Closed-walk bounds for the Γ-matrix Kitaev model on a partly bond-decorated trellis lattice, K = (1, 1, 1)

Spins 3/2, each with five anticommuting Hermitian matrices Γ that square to 1, sit on the infinite trellis lattice with an extra site on each bond of one kind. Its 2D cell has four sites (A1, A2, B1, B2), and A1(1,0) is A1 shifted by (1,0) cells. Each cell's seven bonds form three symmetry classes:
class 1, K₁ = 1: A1–A1(1,0), A2–A2(1,0) (original bonds, making chains)
class 2, K₂ = 1: A1–B1, A1–B2, A2–B1(−1,0), A2–B2 (making chains)
class 3, K₃ = 1: A1–A2(0,1) (original bonds, making dimers)
A site uses a different Γ for each of its bonds in H = Σ K ΓᵢΓⱼ. Bound the ground-state energy per site, e, without assuming a flux sector.

Bounds are rounded outwards (lower ones down, upper ones up). Gaps come from the printed bounds.

Kitaev's mapping turns H into free Majorana fermions with conserved bond signs uᵢⱼ = −uⱼᵢ = ±1. For the best signs, e = −⟨|ε|⟩/2, averaged over the eigenvalues ε of Mᵢⱼ = iKuᵢⱼ. Row sums show |ε| ≤ 5. The moments μₙ = ⟨εⁿ⟩ count closed walks, and odd loops cancel against their reverses. Let w₁, w₂, w₃, w₄, w₅, w₆ be the mean product of iu around these loops, from −1 (π flux) to 1:
w₁: A1–A1(1,0)–A2(1,1)–A2(0,1), one square a cell
w₂: A1–B2–A2–A2(1,0)–B2(1,0)–A1(1,0), two hexagons a cell
w₃: A1–A1(1,0)–A1(2,0)–A2(2,1)–A2(1,1)–A2(0,1), one hexagon a cell
w₄: A1–B2–A2–A2(1,0)–B2(1,0)–A1(1,0)–A2(1,1)–A2(0,1), four octagons a cell
w₅: A1–B2–A2–A2(1,0)–A2(2,0)–B2(2,0)–A1(2,0)–A1(1,0), two octagons a cell
w₆: A1–A1(1,0)–A1(2,0)–A1(3,0)–A2(3,1)–A2(2,1)–A2(1,1)–A2(0,1), one octagon a cell
With ΣK² = 5 at A1 and 2 at B1,
  μ₂ = 7/2
  μ₄ = 51/2 + 2w₁
  μ₆ = 451/2 + 48w₁ + 6w₂ + 3w₃
  μ₈ = 4359/2 + 800w₁ + 144w₂ + 100w₃ + 16w₄ + 8w₅ + 4w₆

Cauchy–Schwarz gives e ≥ −√μ₂/2 ≥ −0.9355. An even polynomial that touches t = |ε| from above at 1 and 3 uses more:
  171 + 235t² − 23t⁴ + t⁶ − 384t = (t − 1)²(t − 3)²(19 + 8t + t²) ≥ 0.
Averaging gives 384⟨|ε|⟩ ≤ 1265/2 + 2w₁ + 6w₂ + 3w₃, which is at most 1287/2, at w₁ = 1, w₂ = 1 and w₃ = 1. So e ≥ −429/512 > −0.8379.

For a trial sector, take u = 1 along each bond as listed, but −1 on A1–B2, A1(0,1)–A1(1,1), A2(0,1)–A2(1,1) and A2(0,1)–B1(−1,1), repeated by (1,0) and (1,−2). Then w₁ = −1, w₂ = 1, w₃ = 1, w₄ = −1, w₅ = 1 and w₆ = −1, and this sector has μ₄ = 47/2 and μ₆ = 373/2. Hölder's inequality gives e ≤ −√(μ₂³/μ₄)/2 ≤ −0.6753, and polynomials under |ε| of degree 8, 12 and 60 give −0.7370, −0.7654 and −0.7857. An uncertified band sum is −0.7876.

Any even polynomial above |ε| on [0, 5] bounds e from below once every loop is given its worst flux. A linear program picks one of each degree, and Sturm's theorem checks it. The last two columns describe the uncertified optimum, and like the gap they use the loop relations.
degree | loop types | e ≥ | with loop relations | relative gap to −0.7857 | touches at t | w₁, w₂, w₃, w₄
2 | 0 | −0.9355 | −0.9355 | 19% | 1.9 | –
4 | 1 | −0.9016 | −0.9016 | 15% | 1.7, 5.0 | −1
6 | 3 | −0.8328 | −0.8328 | 6.0% | 1.1, 3.0 | −0.42, 1, 1
8 | 6 | −0.8274 | −0.8262 | 5.2% | 1.0, 2.9, 5.0 | −0.66, 1, 1, −0.66
10 | 18 | −0.8183 | −0.8104 | 3.1% | 0.8, 2.4, 3.3 | −0.65, 1, 1, −0.65
12 | 64 | −0.8171 | −0.8083 | 2.9% | 0.8, 2.3, 3.3, 5.0 | −0.72, 1, 1, −0.72
14 | 252 | −0.8136 | −0.8041 | 2.3% | 0.6, 2.0, 2.9, 3.4 | −0.91, 1, 1, −0.91
Two loops of type 2 merge into one of type 5, whose sign is their product. That relation requires 2w₂ − w₅ ≤ 1. Without the relations, the optimum at degree 8 has w₂ = 1 and w₅ = −1, which makes the left side 3.

The best lower bound is the table's entry for degree 14 with loop relations, from a separate polynomial that isn't printed. So −0.8041 ≤ e ≤ −0.7857. The 0.0184 between the bounds is too wide for this energy argument to fix the sign of w₁, w₂ or w₃. Only w₁, w₂ and w₃ were tested in this way.